Choosing operators to bound an observable: 5 electrons in 4 orbitals of Sc(CO)₄ with its Sc–C8 bond stretched to 2.35 Å

Sc(CO)₄, tetrahedral at the metal, with its Sc–C8 bond stretched from 2.02 to 2.35 Å. Bond lengths in Å: Sc–C2, Sc–C4, Sc–C6 2.02; C4–O5, C6–O7 1.15. We keep 5 electrons in 4 localized ROHF/6-31G orbitals of the doublet, and freeze the other 72. Filled in the mean field: 1 = π(C4–O5), 2 = π(C2–Sc–C4). Half filled: 3 = dxz(Sc) + pz(C6) − pz(O7). Empty: 4 = π*(Sc–C4–O5).

Let a_p and b_p remove an up and a down electron from orbital p, and E_pq = a_p†a_q + b_p†b_q. Then H = Σ h_pq E_pq + ½ Σ (pq|rs) (E_pq E_rs − δ_qr E_ps) is defined by these rounded integrals, with h_pq = h_qp and (pq|rs) = (qp|rs) = (rs|pq). Any others are set to zero. That can drop small repulsion integrals, apart from their mean field, which we add to h. With that and the rounding, this H is only a model of the active space. Energies are in millihartree.
h11 = −1814, h22 = −1265, h33 = −976, h44 = −1249, h12 = −142, h13 = −17, h14 = −65, h23 = 25, h24 = 110, h34 = −55
(11|11) = 657, (11|22) = 220, (11|33) = 146, (11|44) = 408, (22|22) = 324, (22|33) = 218, (22|44) = 311, (33|33) = 356, (33|44) = 206, (44|44) = 444
(12|12) = 17, (13|13) = 2, (14|14) = 96, (23|23) = 6, (24|24) = 79, (34|34) = 8
(11|12) = 39, (11|13) = 23, (11|14) = 139, (11|23) = −13, (11|24) = −80, (11|34) = 29, (22|12) = −2, (22|13) = −4, (22|14) = −43, (22|24) = 14, (22|34) = 9, (33|12) = −8, (33|13) = −3, (33|14) = −21, (33|24) = 29, (33|34) = −24, (44|12) = 38, (44|13) = 4, (44|14) = −16, (44|23) = −14, (44|24) = −65, (44|34) = 22
(12|14) = −7, (12|23) = −5, (12|24) = −34, (12|34) = 4, (13|14) = 12, (13|24) = −2, (14|24) = 5, (14|34) = 3, (23|24) = 10, (24|34) = −10

E₀ is the lowest energy of this finite-basis H for 5 electrons with total spin 1/2. ⟨H⟩ is linear in the moments γ_pq = ⟨E_pq⟩ and Γ(pq|rs) = ⟨E_pq E_rs⟩ − δ_qr γ_ps, the spin-free one- and two-electron reduced density matrices (RDMs). As H is real, we can take the state to be real, with γ_pq = γ_qp and Γ(pq|rs) = Γ(rs|pq) = Γ(qp|sr). Minimizing ⟨H⟩ over all values of the moments that meet a chosen set of necessary conditions is a semidefinite program, and gives a lower bound (the variational 2-RDM method, or bootstrap).

Our operators are the excitations E_pq, the triplet excitations M_pq = √6 b_p†a_q, the singlet pairs S_pq = b_q a_p + b_p a_q, the triplet pairs T_pq = √6 a_q a_p, the hole pairs S† and T†, and c_p = √2 a_p and c†. The square roots only clear fractions. Averaging a state over all directions of its spin leaves γ and Γ unchanged, so we always do so, for trial states too. Then γ and Γ determine the averages of our operators' products. Normal ordering gives
⟨S_pq†S_rs⟩ = Γ(pr|qs) + Γ(ps|qr)
⟨T_pq†T_rs⟩ = Γ(pr|qs) − Γ(ps|qr)
For holes, add 2δ_pq w_rs + 2δ_rs w_pq − δ_ps w_rq − δ_rq w_ps to each Γ(pq|rs), where w = δ − γ.

The N-representability conditions that we impose are:
- Sum rules, two for the number of electrons and one for the total spin: Σ γ_pp = 5, Σ_r Γ(pq|rr) = 4γ_pq and Σ Γ(pq|qp) = −4.
- Box bounds: 0 ≤ γ_pp ≤ 2, 0 ≤ Γ(pp|qq) ≤ 4, and any other γ is within ±1 and Γ within ±2.
- ⟨A†A⟩ ≥ 0 for each single operator A above.
- The square O†O has ⟨O†O⟩ ≥ 0 for every real combination O of the operators in a chosen basis, so that their moment matrix ⟨A†B⟩ is positive semidefinite. It has a block for each type of operator, and the constant 1 counts as type E. Complete blocks give the P (S, T), Q (S†, T†) and G (E, M) conditions.

This H is small enough to diagonalize, so we do that first. To make a trial state, we take the main kets of the exact lowest state, and optimize and round their amplitudes. This trial state, which we don't normalize, gives an upper bound. In its kets, pq creates the singlet pair a_p†b_q† + a_q†b_p†, pp creates a_p†b_p†, and a lone p creates a_p†.
ψ = 200|11 22 3⟩ − 22|11 44 3⟩ − 16|22 44 3⟩ + 5|11 33 4⟩ − 4|11 24 3⟩ − 3|11 44 2⟩ − 3|14 22 3⟩ − 2|12 44 3⟩ + 2|22 33 4⟩
Its energy is U ≈ −4603.631, and its correlation energy, counted from its first ket, is 16.6. The orbitals hold 1.99, 1.97, 1.00 and 0.04 electrons. By the gap we mean U minus the lower bound, and by a gain or loss a rise or fall of the lower bound. We also solve with complete blocks beforehand, and use that bound and E₀ to judge our progress and decide when to stop.

We want to bound X = γ33 in the lowest state with this number and spin. It is the number of electrons in orbital 3, and is 1.0005 in ψ. That lowest state has ⟨H⟩ ≤ U, so we add that to the conditions, and find the least and the greatest X that they allow. We start from 49 operators, and drop 12 that add little to the energy's bound. That gives this basis:
Block E: all but E33
Block M: all but M21
Block S: all but S12, S13, S14 and S24

We first find the interval that complete blocks allow, so that we can stop if ours gets nearly as narrow. At each step we look for single operators or groups of up to three that would rule out the solution at either end, and shortlist them by cheap estimates that use ψ. We try each candidate by solving for both ends again, and keep the one that narrows the interval most per operator. Those that we show or work through are picked afterwards: the winner, the best for each end and for the energy, and a sample that favours the better ones. We give each with the lowest eigenvalue that its block would have at each end's solution, and with what it would gain for the energy's own lower bound. The ends are rounded outwards, and their rises and falls follow from the rounded ends. Choices are made before rounding, and ties or very near ties are broken arbitrarily. Gains, losses and computed bounds follow from the rounded gaps, so a very small gain or loss shows as zero. Moments, matrix entries, weights and other diagnostics are each rounded from unrounded values, so they can disagree in the last digits, or show as zero when small. Numbers are computed in floating point unless they are called proved. Proved bounds are also rounded outwards, and the proof rounds U up. By the minimizer we mean the optimal moments, taken near their analytic centre if they aren't unique.

Step 1. Now 0.957 ≤ X ≤ 1.119, and the gap is 10.48. We try 12 candidates, and show 7.
The solution with the greatest X has γ44 = 0.10 (0.04 in ψ) and γ12 = 0.06 (0.00 in ψ; coefficient −284 in ⟨H⟩, counting every term with this moment). For A = T14†, B = T24† and C = T13†,
⟨A†A⟩ = 6 − 3γ11 − 3γ44 + Γ(11|44) − Γ(14|41) = 0.014
⟨A†B⟩ = −3γ12 + Γ(12|44) − Γ(14|42) = −0.15, ⟨B†B⟩ = 6 − 3γ22 − 3γ44 + Γ(22|44) − Γ(24|42) = 0.31
⟨A†C⟩ = −3γ34 + Γ(11|34) − Γ(13|41) = −0.04, ⟨B†C⟩ = Γ(12|34) − Γ(14|32) = 0.04, ⟨C†C⟩ = 6 − 3γ11 − 3γ33 + Γ(11|33) − Γ(13|31) = 0.04
So O = A + 0.4B + 0.3C has ⟨O†O⟩ = −0.067, against 0.0011 in ψ.
add | eigenvalue at the least X | at the greatest | rise of the least X | fall of the greatest | gain for the energy
M21 | −0.0050 | −0.0035 | 0.001 | 0.001 | 0.07
S24 | −0.053 | −0.00087 | 0.001 | 0.001 | 0.08
S11†, S14† | −0.021 | −0.020 | 0.005 | 0.010 | 1.15
S11†, S22†, S44† | −0.13 | −0.15 | 0.017 | 0.020 | 4.28
S11†, S44† | −0.066 | −0.036 | 0.011 | 0.010 | 2.55
T13†, T14†, T24† | −0.060 | −0.056 | 0.010 | 0.017 | 2.04
T14†, T24† | −0.057 | −0.050 | 0.007 | 0.012 | 1.76
We keep S11†, S22† and S44†.

Step 2. Now 0.9746 ≤ X ≤ 1.0988, and the gap is 6.20. We try 19 candidates, and show 8.
The solution with the greatest X has Γ(11|14) = −0.064 (−0.030 in ψ; coefficient 278 in ⟨H⟩), γ44 = 0.089 (0.04 in ψ), Γ(11|11) = 1.936 (1.99 in ψ), γ11 = 1.955, γ14 = −0.041, Γ(11|44) = 0.095 and Γ(14|41) = −0.045. For O = S14† + 0.6 S11†,
⟨O†O⟩ = [2 − γ11 − γ44 + Γ(11|44) + Γ(14|41)] + 0.36[4 − 4γ11 + 2Γ(11|11)] + 1.2[2Γ(11|14) − 2γ14] = 0.006 + 0.019 − 0.055 = −0.030, against 0.0045 in ψ.
add | at the least | at the greatest | rise | fall | energy
S24 | −0.013 | −0.00087 | 0.0002 | 0.0001 | 0.01
S12† | −0.0042 | −0.0021 | 0.0007 | 0.0002 | 0.13
S13† | −0.016 | −0.0027 | 0.0016 | 0.0001 | 0.05
S14† | −0.033 | −0.036 | 0.0121 | 0.0302 | 2.48
S23† | −0.051 | −0.034 | 0.0014 | 0.0007 | 0.13
S33† | −0.033 | −0.50 | 0.0004 | 0.0090 | 0.40
S33†, S34† | −0.063 | −0.50 | 0.0053 | 0.0158 | 1.12
T13†, T14†, T24† | −0.050 | −0.057 | 0.0102 | 0.0247 | 1.54
We keep S14†, which puts a singlet pair into π(C4–O5) and π*(Sc–C4–O5).

Step 3. Now 0.9867 ≤ X ≤ 1.0686, and the gap is 3.72. We try 17 candidates, and show 9.
The solution with the least X has γ44 = 0.067 (0.039 in ψ) and γ34 = 0.030 (0.003 in ψ; coefficient −110 in ⟨H⟩). For A = T24† and B = T23†,
⟨A†A⟩ = 6 − 3γ22 − 3γ44 + Γ(22|44) − Γ(24|42) = 0
⟨A†B⟩ = −3γ34 + Γ(22|34) − Γ(23|42) = −0.0110, ⟨B†B⟩ = 6 − 3γ22 − 3γ33 + Γ(22|33) − Γ(23|32) = 0.047
So O = A + 0.2B has ⟨O†O⟩ = −0.0025, against 0.00011 in ψ.
add | at the least | at the greatest | rise | fall | energy
M21 | −0.033 | −0.048 | 0.0029 | 0.0089 | 0.59
S12 | −0.00014 | −0.00022 | 0.0000 | 0.0001 | 0.01
S13 | −0.0033 | −0.0040 | 0.0004 | 0.0012 | 0.07
S13† | −0.018 | −0.019 | 0.0031 | 0.0077 | 0.73
S24† | −0.011 | −0.015 | 0.0034 | 0.0140 | 0.58
S34† | −0.019 | −0.014 | 0.0043 | 0.0043 | 0.56
T13†, T14† | −0.016 | −0.012 | 0.0019 | 0.0012 | 0.31
T13†, T14†, T24† | −0.032 | −0.048 | 0.0062 | 0.0230 | 1.10
T23†, T24† | −0.0025 | 0.049 | 0.0002 | 0.0000 | 0.00
We keep S24†, which puts a singlet pair into π(C2–Sc–C4) and π*(Sc–C4–O5).

Step 4. Now 0.9901 ≤ X ≤ 1.0546, and the gap is 3.14. We try 15 candidates, and show 6.
The solution with the greatest X has Γ(22|22) = 1.85 (1.97 in ψ) and Γ(22|23) = −0.031 (0.000 in ψ; coefficient 0 in ⟨H⟩). For A = S23†, B = S11† and C = S22†,
⟨A†A⟩ = 2 − γ22 − γ33 + Γ(22|33) + Γ(23|32) = 0
⟨A†B⟩ = 2Γ(12|13) = 0.029, ⟨B†B⟩ = 4 − 4γ11 + 2Γ(11|11) = 0.04
⟨A†C⟩ = −2γ23 + 2Γ(22|23) = −0.05, ⟨B†C⟩ = 2Γ(12|12) = 0.05, ⟨C†C⟩ = 4 − 4γ22 + 2Γ(22|22) = 0.07
So O = A − 0.7B + 0.6C has ⟨O†O⟩ = −0.10, against 0.012 in ψ.
add | at the least | at the greatest | rise | fall | energy
M21 | −0.029 | −0.035 | 0.0032 | 0.0067 | 0.72
S12 | −0.00084 | −0.00072 | 0.0001 | 0.0003 | 0.06
S13† | −0.016 | −0.027 | 0.0028 | 0.0086 | 0.70
S23† | −0.030 | −0.054 | 0.0007 | 0.0028 | 0.23
S34† | −0.017 | −0.018 | 0.0032 | 0.0065 | 0.58
T13†, T14†, T24† | −0.020 | −0.033 | 0.0032 | 0.0095 | 0.58
We keep S13†.

Step 5. Now 0.9929 ≤ X ≤ 1.0460, and the gap is 2.443. We try 15 candidates, and show 10.
The solution with the greatest X has γ44 = 0.058 (0.039 in ψ) and γ12 = 0.025 (0.003 in ψ; coefficient −284 in ⟨H⟩). For A = T14† and B = T24†,
⟨A†A⟩ = 6 − 3γ11 − 3γ44 + Γ(11|44) − Γ(14|41) = 0
⟨A†B⟩ = −3γ12 + Γ(12|44) − Γ(14|42) = −0.059, ⟨B†B⟩ = 6 − 3γ22 − 3γ44 + Γ(22|44) − Γ(24|42) = 0.11
So O = A + 0.4B has ⟨O†O⟩ = −0.030, against 0.0006 in ψ.
add | at the least | at the greatest | rise | fall | energy
M21 | −0.017 | −0.027 | 0.0023 | 0.0059 | 0.497
S12 | −0.0012 | −0.0015 | 0.0001 | 0.0008 | 0.099
S13 | −0.00052 | −0.0024 | 0.0000 | 0.0009 | 0.063
S24 | −0.0088 | −0.0033 | 0.0003 | 0.0007 | 0.000
S23† | −0.022 | −0.035 | 0.0003 | 0.0025 | 0.105
S33† | −0.074 | −0.36 | 0.0005 | 0.0082 | 0.347
S34† | −0.014 | −0.014 | 0.0027 | 0.0044 | 0.456
T13†, T14† | −0.0083 | −0.014 | 0.0005 | 0.0016 | 0.125
T13†, T14†, T24† | −0.016 | −0.028 | 0.0018 | 0.0079 | 0.299
T14†, T24† | −0.012 | −0.026 | 0.0013 | 0.0067 | 0.224
We keep S33†.

Step 6. Now 0.9934 ≤ X ≤ 1.0378, and the gap is 2.096. We try 13 candidates, and show 6.
The solution with the least X has γ44 = 0.054 (0.039 in ψ) and γ34 = 0.034 (0.003 in ψ; coefficient −110 in ⟨H⟩). For A = T24†, B = T14† and C = T23†,
⟨A†A⟩ = 6 − 3γ22 − 3γ44 + Γ(22|44) − Γ(24|42) = 0
⟨A†B⟩ = −3γ12 + Γ(12|44) − Γ(14|42) = −0.011, ⟨B†B⟩ = 6 − 3γ11 − 3γ44 + Γ(11|44) − Γ(14|41) = 0
⟨A†C⟩ = −3γ34 + Γ(22|34) − Γ(23|42) = −0.012, ⟨B†C⟩ = Γ(12|43) − Γ(13|42) = −0.002, ⟨C†C⟩ = 6 − 3γ22 − 3γ33 + Γ(22|33) − Γ(23|32) = 0.05
So O = A + 0.9B + 0.2C has ⟨O†O⟩ = −0.023, against 0.0005 in ψ.
add | at the least | at the greatest | rise | fall | energy
M21 | −0.018 | −0.028 | 0.0022 | 0.0061 | 0.496
S13 | −0.00085 | −0.0040 | 0.0001 | 0.0015 | 0.074
S23† | −0.021 | −0.053 | 0.0005 | 0.0041 | 0.191
S34† | −0.015 | −0.014 | 0.0030 | 0.0039 | 0.570
T13†, T14† | −0.0082 | −0.017 | 0.0008 | 0.0021 | 0.197
T14†, T23†, T24† | −0.012 | −0.021 | 0.0015 | 0.0056 | 0.218
We keep M21, which moves an electron from π(C4–O5) to π(C2–Sc–C4) and flips its spin.

Step 7. Now 0.9956 ≤ X ≤ 1.0317, and the gap is 1.600. We try 12 candidates, and show 6.
The solution with the greatest X has γ34 = 0.030 (0.003 in ψ; coefficient −110 in ⟨H⟩) and γ44 = 0.053 (0.039 in ψ). For A = T14†, B = T13† and C = T23†,
⟨A†A⟩ = 6 − 3γ11 − 3γ44 + Γ(11|44) − Γ(14|41) = 0
⟨A†B⟩ = −3γ34 + Γ(11|34) − Γ(13|41) = −0.020, ⟨B†B⟩ = 6 − 3γ11 − 3γ33 + Γ(11|33) − Γ(13|31) = 0.019
⟨A†C⟩ = Γ(12|43) − Γ(13|42) = 0.013, ⟨B†C⟩ = −3γ12 + Γ(12|33) − Γ(13|32) = 0.00, ⟨C†C⟩ = 6 − 3γ22 − 3γ33 + Γ(22|33) − Γ(23|32) = 0.05
So O = A + 0.6B − 0.2C has ⟨O†O⟩ = −0.020, against 0.0071 in ψ.
add | at the least | at the greatest | rise | fall | energy
S14 | −0.00049 | −0.0011 | 0.0000 | 0.0005 | 0.014
S23† | −0.010 | −0.047 | 0.0003 | 0.0049 | 0.228
S34† | −0.018 | −0.015 | 0.0022 | 0.0055 | 0.566
T13†, T14† | −0.0054 | −0.012 | 0.0003 | 0.0014 | 0.124
T13†, T14†, T23† | −0.0056 | −0.014 | 0.0004 | 0.0022 | 0.140
T13†, T14†, T24† | −0.010 | −0.017 | 0.0009 | 0.0043 | 0.266
We keep S34†.

Step 8. Now 0.9978 ≤ X ≤ 1.0262, and the gap is 1.034. We try 11 candidates, and show 8.
The solution with the least X has γ44 = 0.044 (0.039 in ψ). For A = T14† and B = T34†,
⟨A†A⟩ = 6 − 3γ11 − 3γ44 + Γ(11|44) − Γ(14|41) = 0
⟨A†B⟩ = −3γ13 + Γ(13|44) − Γ(14|43) = 0.015, ⟨B†B⟩ = 6 − 3γ33 − 3γ44 + Γ(33|44) − Γ(34|43) = 2.93
So O = A − 0.005B has ⟨O†O⟩ = −0.000077, against 0.00037 in ψ.
add | at the least | at the greatest | rise | fall | energy
S12 | −0.0018 | −0.0013 | 0.0001 | 0.0007 | 0.049
S13 | −0.00062 | −0.0048 | 0.0000 | 0.0018 | 0.044
S24 | −0.00039 | −0.00049 | 0.0000 | 0.0001 | 0.000
S12† | −0.039 | −0.027 | 0.0005 | 0.0040 | 0.141
S23† | −0.0065 | −0.046 | 0.0002 | 0.0064 | 0.236
T12†, T14† | −0.00017 | −0.0031 | 0.0000 | 0.0003 | 0.042
T14†, T24† | −0.0042 | −0.010 | 0.0005 | 0.0026 | 0.130
T14†, T34† | −0.000078 | −0.00071 | 0.0000 | 0.0001 | 0.004
We keep S23†.

Step 9. Now 0.9980 ≤ X ≤ 1.0198, and the gap is 0.798. We try 12 candidates, and show 8.
The solution with the greatest X has γ33 = 1.020 (1.000 in ψ) and Γ(13|23) = −0.011 (0.000 in ψ; coefficient 0 in ⟨H⟩). For A = S33† and B = S12†,
⟨A†A⟩ = 4 − 4γ33 + 2Γ(33|33) = 0.000
⟨A†B⟩ = 2Γ(13|23) = −0.022, ⟨B†B⟩ = 2 − γ11 − γ22 + Γ(11|22) + Γ(12|21) = 0.006
So O = A + 0.9B has ⟨O†O⟩ = −0.035, against 0.0012 in ψ.
add | at the least | at the greatest | rise | fall | energy
S14 | −0.00017 | −0.00048 | 0.0000 | 0.0004 | 0.015
S24 | −0.000047 | −0.000070 | 0.0000 | 0.0001 | 0.002
S12† | −0.017 | −0.024 | 0.0005 | 0.0048 | 0.199
T12†, T14† | −0.000054 | −0.0032 | 0.0000 | 0.0005 | 0.011
T12†, T14†, T24† | −0.0050 | −0.011 | 0.0006 | 0.0032 | 0.188
T13†, T14†, T24† | −0.0056 | −0.010 | 0.0006 | 0.0034 | 0.224
T14†, T24† | −0.0050 | −0.0093 | 0.0005 | 0.0028 | 0.183
T14†, T34† | −0.00014 | −0.00053 | 0.0000 | 0.0001 | 0.004
We keep S12†, which puts a singlet pair into π(C4–O5) and π(C2–Sc–C4).

Step 10. Now 0.9985 ≤ X ≤ 1.0150, and the gap is 0.599. We try 10 candidates, and show 6.
The solution with the least X has γ44 = 0.0421 (0.0390 in ψ). For A = T14† and B = T23†,
⟨A†A⟩ = 6 − 3γ11 − 3γ44 + Γ(11|44) − Γ(14|41) = 0
⟨A†B⟩ = Γ(12|43) − Γ(13|42) = 0.0044, ⟨B†B⟩ = 6 − 3γ22 − 3γ33 + Γ(22|33) − Γ(23|32) = 0.045
So O = A − 0.1B has ⟨O†O⟩ = −0.00043, against 0.00061 in ψ.
add | at the least | at the greatest | rise | fall | energy
S12 | −0.0010 | −0.0026 | 0.0001 | 0.0015 | 0.078
S12, S13 | −0.0013 | −0.0043 | 0.0002 | 0.0023 | 0.096
S13 | −0.00056 | −0.0017 | 0.0001 | 0.0005 | 0.014
S14 | −0.000051 | −0.00027 | 0.0000 | 0.0002 | 0.007
S24 | −0.000055 | −0.000022 | 0.0000 | 0.0000 | 0.001
T14†, T23† | −0.00042 | −0.0016 | 0.0001 | 0.0001 | 0.006
We keep S12, which takes a singlet pair from π(C4–O5) and π(C2–Sc–C4).

Step 11. Now 0.99868 ≤ X ≤ 1.01346, and the gap is 0.521. We try 10 candidates, and show 7.
The solution with the least X has γ34 = 0.022 (0.003 in ψ; coefficient −110 in ⟨H⟩) and γ44 = 0.0415 (0.0390 in ψ). For A = T14†, B = T24† and C = T13†,
⟨A†A⟩ = 6 − 3γ11 − 3γ44 + Γ(11|44) − Γ(14|41) = 0
⟨A†B⟩ = −3γ12 + Γ(12|44) − Γ(14|42) = −0.0016, ⟨B†B⟩ = 6 − 3γ22 − 3γ44 + Γ(22|44) − Γ(24|42) = 0.0005
⟨A†C⟩ = −3γ34 + Γ(11|34) − Γ(13|41) = −0.003, ⟨B†C⟩ = Γ(12|34) − Γ(14|32) = 0.001, ⟨C†C⟩ = 6 − 3γ11 − 3γ33 + Γ(11|33) − Γ(13|31) = 0.01
So O = A + 0.7B + 0.1C has ⟨O†O⟩ = −0.0024, against 0.0010 in ψ.
add | at the least | at the greatest | rise | fall | energy
S13 | −0.00053 | −0.0022 | 0.00006 | 0.00078 | 0.018
T12†, T13†, T14† | −0.00085 | −0.0084 | 0.00007 | 0.00260 | 0.079
T12†, T14† | −0.000054 | −0.0033 | 0.00001 | 0.00061 | 0.002
T13†, T14†, T23† | −0.00091 | −0.0075 | 0.00008 | 0.00153 | 0.078
T13†, T14†, T24† | −0.0015 | −0.0070 | 0.00016 | 0.00257 | 0.086
T14†, T24† | −0.0013 | −0.0043 | 0.00014 | 0.00148 | 0.033
T14†, T34† | −0.00014 | −0.00079 | 0.00002 | 0.00009 | 0.004
We keep T13†, T14† and T24†.

Step 12. Now 0.99884 ≤ X ≤ 1.01089, and the gap is 0.435. We try 8 candidates, and show 5.
The solution with the greatest X has γ44 = 0.0416 (0.0390 in ψ) and Γ(11|22) = 3.900 (3.921 in ψ). For A = T14†, B = T12† and C = T24†,
⟨A†A⟩ = 6 − 3γ11 − 3γ44 + Γ(11|44) − Γ(14|41) = 0.0029
⟨A†B⟩ = −3γ24 + Γ(11|24) − Γ(12|41) = 0.0055, ⟨B†B⟩ = 6 − 3γ11 − 3γ22 + Γ(11|22) − Γ(12|21) = 0.006
⟨A†C⟩ = −3γ12 + Γ(12|44) − Γ(14|42) = −0.0068, ⟨B†C⟩ = 3γ14 + Γ(12|24) − Γ(14|22) = 0.000, ⟨C†C⟩ = 6 − 3γ22 − 3γ44 + Γ(22|44) − Γ(24|42) = 0.018
So O = A − 0.6B + 0.3C has ⟨O†O⟩ = −0.0040, against 0.00046 in ψ.
add | at the least | at the greatest | rise | fall | energy
S13 | −0.00066 | −0.0020 | 0.00007 | 0.00075 | 0.025
S14 | −0.000059 | −0.00011 | 0.00001 | 0.00011 | 0.004
S24 | −0.000068 | −0.000031 | 0.00001 | 0.00003 | 0.000
T12† | −0.00021 | −0.0028 | 0.00005 | 0.00129 | 0.008
T34† | −0.00014 | −0.00086 | 0.00002 | 0.00034 | 0.007
We keep T12†, which puts a triplet pair into π(C4–O5) and π(C2–Sc–C4).

Step 13. Now 0.99889 ≤ X ≤ 1.00960, and the gap is 0.427. We try 7 candidates, and show 5.
add | at the least | at the greatest | rise | fall | energy
S13 | −0.00056 | −0.0027 | 0.00007 | 0.00080 | 0.024
S14 | −0.000064 | −0.00014 | 0.00001 | 0.00014 | 0.004
S14, S24 | −0.00015 | −0.00023 | 0.00002 | 0.00019 | 0.005
S24 | −0.000060 | −0.000034 | 0.00001 | 0.00002 | 0.001
T23†, T34† | −0.00056 | −0.0015 | 0.00003 | 0.00024 | 0.007
We keep S13.

We have added 17 operators. We stop here, because little is left to gain in this way. A greedy search for the energy's bound, in which we allow larger groups, would have added the same ones.
basis | least X | greatest X | energy's gap
chosen for X | 0.9989 | 1.0088 | 0.403
complete | 0.9990 | 1.0085 | 0.393

For a proof, we bound H + fX from below with our basis, where 1/|f| is about the multiplier of the energy condition at each end. The certificates, rounded to rational numbers and verified in exact arithmetic, prove that in every state with this number and spin:
⟨H⟩ + 200X ≥ −4403.840, so ⟨H⟩ ≤ −4603.630 gives X ≥ 0.9989.
⟨H⟩ − 93X ≥ −4697.449, so ⟨H⟩ ≤ −4603.630 gives X ≤ 1.0089.
So we have proved 0.9989 ≤ X ≤ 1.0089 in the lowest state of this H with this number and spin. The exact state from our earlier diagonalization has X ≈ 1.0006.